Testing 14 moments of three boson modes

The a are boson annihilation operators. Does any state have these means?
  (a) ⟨a₃⟩ = 0.28, ⟨a₁†a₁⟩ = 0.2, ⟨a₂†a₂⟩ = 0.88, ⟨a₃†a₁⟩ = −0.1, ⟨a₃†a₃⟩ = 0.52, ⟨a₁†a₁a₂⟩ = 0, ⟨a₁†²a₁²⟩ = 0, ⟨a₂†a₂a₃⟩ = 0.36, ⟨a₂†a₃†a₁⟩ = 0.12, ⟨a₁†a₃†a₁²⟩ = 0.3, ⟨a₁†a₃†a₁a₂⟩ = 0.2, ⟨a₁†a₃†a₁a₃⟩ = 0.06, ⟨a₂†a₃†a₁a₃⟩ = −0.24, ⟨a₂†a₃†a₂a₃⟩ = 0.36
  (b) ⟨a₃⟩ = 0, ⟨a₁†a₁⟩ = 0.35, ⟨a₂†a₂⟩ = 0.35, ⟨a₃†a₁⟩ = 0.1, ⟨a₃†a₃⟩ = 0.45, ⟨a₁†a₁a₂⟩ = −0.5, ⟨a₁†²a₁²⟩ = 0.2, ⟨a₂†a₂a₃⟩ = 0.1, ⟨a₂†a₃†a₁⟩ = 0.1, ⟨a₁†a₃†a₁²⟩ = 0.4, ⟨a₁†a₃†a₁a₂⟩ = 0.3, ⟨a₁†a₃†a₁a₃⟩ = 0.2, ⟨a₂†a₃†a₁a₃⟩ = 0.2, ⟨a₂†a₃†a₂a₃⟩ = 0.3
  (c) ⟨a₃⟩ = −0.9, ⟨a₁†a₁⟩ = 1.1, ⟨a₂†a₂⟩ = 1.2, ⟨a₃†a₁⟩ = −0.3, ⟨a₃†a₃⟩ = 0.3, ⟨a₁†a₁a₂⟩ = −0.15, ⟨a₁†²a₁²⟩ = 0.4, ⟨a₂†a₂a₃⟩ = −0.2, ⟨a₂†a₃†a₁⟩ = −0.25, ⟨a₁†a₃†a₁²⟩ = 0.1, ⟨a₁†a₃†a₁a₂⟩ = 0.5, ⟨a₁†a₃†a₁a₃⟩ = 0.1, ⟨a₂†a₃†a₁a₃⟩ = 0.1, ⟨a₂†a₃†a₂a₃⟩ = 0.35
  (d) ⟨a₃⟩ = −0.22, ⟨a₁†a₁⟩ = 0.4, ⟨a₂†a₂⟩ = 1, ⟨a₃†a₁⟩ = −0.38, ⟨a₃†a₃⟩ = 0.6, ⟨a₁†a₁a₂⟩ = 0.3, ⟨a₁†²a₁²⟩ = 0, ⟨a₂†a₂a₃⟩ = 0.02, ⟨a₂†a₃†a₁⟩ = 0.3, ⟨a₁†a₃†a₁²⟩ = 0, ⟨a₁†a₃†a₁a₂⟩ = 0.28, ⟨a₁†a₃†a₁a₃⟩ = 0.04, ⟨a₂†a₃†a₁a₃⟩ = −0.08, ⟨a₂†a₃†a₂a₃⟩ = 0.26

(a) For A = x₁·a₂† + x₂·a₁†a₁ + x₃·a₁†a₃ + x₄·a₂†a₃ with real x, every state has ⟨A†A⟩ = xᵀMx ≥ 0. Here Mᵢⱼ is the real part of ⟨Oᵢ†Oⱼ⟩, for the operators O in A. The given means are real, so the adjoint of each operator has the same mean:
  M₁₁ = 1 + ⟨a₂†a₂⟩; M₁₂ = ⟨a₁†a₁a₂⟩; M₁₃ = ⟨a₂†a₃†a₁⟩; M₁₄ = ⟨a₃⟩ + ⟨a₂†a₂a₃⟩
  M₂₂ = ⟨a₁†a₁⟩ + ⟨a₁†²a₁²⟩; M₂₃ = ⟨a₃†a₁⟩ + ⟨a₁†a₃†a₁²⟩; M₂₄ = ⟨a₁†a₃†a₁a₂⟩
  M₃₃ = ⟨a₃†a₃⟩ + ⟨a₁†a₃†a₁a₃⟩; M₃₄ = ⟨a₂†a₃†a₁a₃⟩
  M₄₄ = ⟨a₃†a₃⟩ + ⟨a₂†a₃†a₂a₃⟩
With the given numbers, M = [[1.88, 0, 0.12, 0.64], [0, 0.2, 0.2, 0.2], [0.12, 0.2, 0.58, −0.24], [0.64, 0.2, −0.24, 0.88]]. No principal 2 × 2 minor is negative. Completing squares,
  50xᵀMx = 10(x₂ + x₃ + x₄)² + (2/17)(16x₁ − 11x₃ + 17x₄)² + (1/1377)(454x₁ + 81x₃)² − (6950/81)x₁².

The squared forms are independent, so a negative coefficient makes xᵀMx negative for some x, and no state has these means. For example, A = a₂† − 2a₁†a₃ + 3a₁†a₁ − 2a₂†a₃ demands 1 − 4⟨a₃⟩ − 12⟨a₃†a₁⟩ + 9⟨a₁†a₁⟩ + ⟨a₂†a₂⟩ + 8⟨a₃†a₃⟩ − 4⟨a₂†a₃†a₁⟩ + 6⟨a₁†a₁a₂⟩ − 4⟨a₂†a₂a₃⟩ + 8⟨a₂†a₃†a₁a₃⟩ − 12⟨a₁†a₃†a₁a₂⟩ + 4⟨a₁†a₃†a₁a₃⟩ − 12⟨a₁†a₃†a₁²⟩ + 9⟨a₁†²a₁²⟩ + 4⟨a₂†a₃†a₂a₃⟩ ≥ 0, but 1 − 4·0.28 − 12·(−0.1) + 9·0.2 + 0.88 + 8·0.52 − 4·0.12 − 4·0.36 + 8·(−0.24) − 12·0.2 + 4·0.06 − 12·0.3 + 4·0.36 = −0.24.

(b) With the given numbers, M = [[1.35, −0.5, 0.1, 0.1], [−0.5, 0.55, 0.5, 0.3], [0.1, 0.5, 0.65, 0.2], [0.1, 0.3, 0.2, 0.75]]. Completing squares,
  20xᵀMx = (1/11)(−10x₁ + 11x₂ + 10x₃ + 6x₄)² + (1/473)(122x₁ + 43x₃ − 16x₄)² + (1/20683)(498x₁ + 481x₄)² − (12289/481)x₁².

No state has these means: A = a₂† − 2a₁†a₃ + 2a₁†a₁ − a₂†a₃ demands 1 − 2⟨a₃⟩ − 8⟨a₃†a₁⟩ + 4⟨a₁†a₁⟩ + ⟨a₂†a₂⟩ + 5⟨a₃†a₃⟩ − 4⟨a₂†a₃†a₁⟩ + 4⟨a₁†a₁a₂⟩ − 2⟨a₂†a₂a₃⟩ + 4⟨a₂†a₃†a₁a₃⟩ − 4⟨a₁†a₃†a₁a₂⟩ + 4⟨a₁†a₃†a₁a₃⟩ − 8⟨a₁†a₃†a₁²⟩ + 4⟨a₁†²a₁²⟩ + ⟨a₂†a₃†a₂a₃⟩ ≥ 0, but 1 − 8·0.1 + 4·0.35 + 0.35 + 5·0.45 − 4·0.1 + 4·(−0.5) − 2·0.1 + 4·0.2 − 4·0.3 + 4·0.2 − 8·0.4 + 4·0.2 + 0.3 = −0.1.

(c) With the given numbers, M = [[2.2, −0.15, −0.25, −1.1], [−0.15, 1.5, −0.2, 0.5], [−0.25, −0.2, 0.4, 0.1], [−1.1, 0.5, 0.1, 0.65]]. Completing squares,
  20xᵀMx = (1/8)(−5x₁ − 4x₂ + 8x₃ + 2x₄)² + (1/200)(−83x₁ + 44x₂ + 50x₄)² + (1/11450)(319x₁ + 458x₂)² − (2251/916)x₁².

No state has these means: A = 2a₂† − a₁†a₁ + 4a₂†a₃ demands 4 + 16⟨a₃⟩ + ⟨a₁†a₁⟩ + 4⟨a₂†a₂⟩ + 16⟨a₃†a₃⟩ − 4⟨a₁†a₁a₂⟩ + 16⟨a₂†a₂a₃⟩ − 8⟨a₁†a₃†a₁a₂⟩ + ⟨a₁†²a₁²⟩ + 16⟨a₂†a₃†a₂a₃⟩ ≥ 0, but 4 + 16·(−0.9) + 1.1 + 4·1.2 + 16·0.3 − 4·(−0.15) + 16·(−0.2) − 8·0.5 + 0.4 + 16·0.35 = −0.3.

(d) With the given numbers, M = [[2, 0.3, 0.3, −0.2], [0.3, 0.4, −0.38, 0.28], [0.3, −0.38, 0.64, −0.08], [−0.2, 0.28, −0.08, 0.86]]. Completing squares,
  50xᵀMx = (1/4)(20x₁ + 3x₂ + 3x₃ − 2x₄)² + (1/284)(71x₂ − 85x₃ + 62x₄)² + (2/1207)(51x₃ + 190x₄)² − (533/17)x₄².

No state has these means: A = a₂† − 2a₁†a₃ − 3a₁†a₁ + a₂†a₃ demands 1 + 2⟨a₃⟩ + 12⟨a₃†a₁⟩ + 9⟨a₁†a₁⟩ + ⟨a₂†a₂⟩ + 5⟨a₃†a₃⟩ − 4⟨a₂†a₃†a₁⟩ − 6⟨a₁†a₁a₂⟩ + 2⟨a₂†a₂a₃⟩ − 4⟨a₂†a₃†a₁a₃⟩ − 6⟨a₁†a₃†a₁a₂⟩ + 4⟨a₁†a₃†a₁a₃⟩ + 12⟨a₁†a₃†a₁²⟩ + 9⟨a₁†²a₁²⟩ + ⟨a₂†a₃†a₂a₃⟩ ≥ 0, but 1 + 2·(−0.22) + 12·(−0.38) + 9·0.4 + 1 + 5·0.6 − 4·0.3 − 6·0.3 + 2·0.02 − 4·(−0.08) − 6·0.28 + 4·0.04 + 0.26 = −0.3.